Ground state of a quantum graph with two independent loops and seven Dirichlet ends

The wires are AB, AG, BC, CD, CF, DE, DG, EH, FH, AO, BO, CO, EO, FO, GO, HO of length 1. On each, the Hamiltonian is −d²/dx². At an end marked O, ψ = 0. At the vertices A to H, ψ is continuous and its outgoing slopes add up to zero. Bound the lowest level λ₁.

Bounds are rounded outwards (lower ones down, upper ones up), and the tabulated energies are rounded up. Gaps come from the printed bounds.

The total length is 16, and every point has two routes to O that share no wire, so rearrangement onto an interval gives λ₁ ≥ π²/256 ≥ 0.0385.

The torsion function w solves −w″ = 1. Its vertex values, named after the vertices, obey Σ(own − neighbour's)/ℓ = Σℓ/2, summed over a vertex's wires, of lengths ℓ:

6A − 2B − 2G = 3
−2A + 6B − 2C = 3
−B + 4C − D − F = 2
−2C + 6D − 2E − 2G = 3
−2D + 6E − 2H = 3
−2C + 6F − 2H = 3
−2A − 2D + 6G = 3
−2E − 2F + 6H = 3

So (A, B, C, D, E, F, G, H) = (430, 436, 497, 608, 473, 436, 473, 430)/254.

wire | ℓ | w, with x from the first end | maximum | ∫w | ∫w²
AB | 1 | 215/127 + 133x/254 − x²/2 | 1.830 at x = 133/254 | 1.7881 | 3.1986
AG | 1 | 215/127 + 85x/127 − x²/2 | 1.917 at x = 85/127 | 1.8609 | 3.4667
BC | 1 | 218/127 + 94x/127 − x²/2 | 1.990 at x = 94/127 | 1.9199 | 3.6924
CD | 1 | 497/254 + 119x/127 − x²/2 | 2.3957 at x = 119/127 | 2.2585 | 5.1183
CF | 1 | 497/254 + 33x/127 − x²/2 | 1.990 at x = 33/127 | 1.9199 | 3.6924
DE | 1 | 304/127 − 4x/127 − x²/2 | 2.394 at D | 2.2113 | 4.9147
DG | 1 | 304/127 − 4x/127 − x²/2 | 2.394 at D | 2.2113 | 4.9147
EH | 1 | 473/254 + 42x/127 − x²/2 | 1.917 at x = 42/127 | 1.8609 | 3.4667
FH | 1 | 218/127 + 121x/254 − x²/2 | 1.830 at x = 121/254 | 1.7881 | 3.1986
AO | 1 | 215/127 − 303x/254 − x²/2 | 1.693 at A | 0.9298 | 1.1047
BO | 1 | 218/127 − 309x/254 − x²/2 | 1.717 at B | 0.9416 | 1.1335
CO | 1 | 497/254 − 185x/127 − x²/2 | 1.957 at C | 1.0617 | 1.4476
EO | 1 | 473/254 − 173x/127 − x²/2 | 1.862 at E | 1.0144 | 1.3195
FO | 1 | 218/127 − 309x/254 − x²/2 | 1.717 at F | 0.9416 | 1.1335
GO | 1 | 473/254 − 173x/127 − x²/2 | 1.862 at G | 1.0144 | 1.3195
HO | 1 | 215/127 − 303x/254 − x²/2 | 1.693 at H | 0.9298 | 1.1047

For a positive function, the least value of −w″/w is a lower bound (Barta), so λ₁ ≥ 1/max w ≥ 0.4174. As a trial state, w gives λ₁ ≤ ∫w/∫w² ≈ 24.652/44.226, at most 0.5575.

Grounding one more vertex (ψ = 0 there) gives a lowest level of at most λ₂. The new torsion function peaks at 2.031 for A, 2.041 for B, 1.546 for C, 1.391 for D, 1.705 for E, 2.041 for F, 1.705 for G and 2.031 for H. With D grounded it has A = 21/17, B = 22/17, C = 39/34, E = 31/34, F = 22/17, G = 31/34, H = 21/17 and peaks on AB and on FH, so Barta gives λ₂ ≥ 0.718.

With more digits, the energy of w is 24.65223/44.22610 ≈ 0.557414, and its variance is 16/44.22610 − 0.557414² ≈ 0.051067. Temple's bound is 0.557414 − 0.051067/(0.718 − 0.557414), so λ₁ ≥ 0.2394, no better than Barta's 0.4174. Each further step solves −v″ = w and replaces w by v. The table gives its energy and variance, and Temple's bound both with λ₂ ≥ 0.718 and with λ₂ ≥ 1.16, which an exact count of levels proves.

step | upper | variance | lower, with 0.718 | with 1.16 | smaller gap/upper | time so far
1 | 0.55742 | 0.051067 | 0.2394 | 0.4726 | 15% | <1 ms
2 | 0.550654 | 0.000562 | 0.54729 | 0.54973 | 0.17% | 2 ms
3 | 0.5502998 | 4.51×10⁻⁵ | 0.550030 | 0.550225 | 0.014% | 4 ms
4 | 0.55026575 | 4.54×10⁻⁶ | 0.5502386 | 0.5502583 | 0.0014% | 5 ms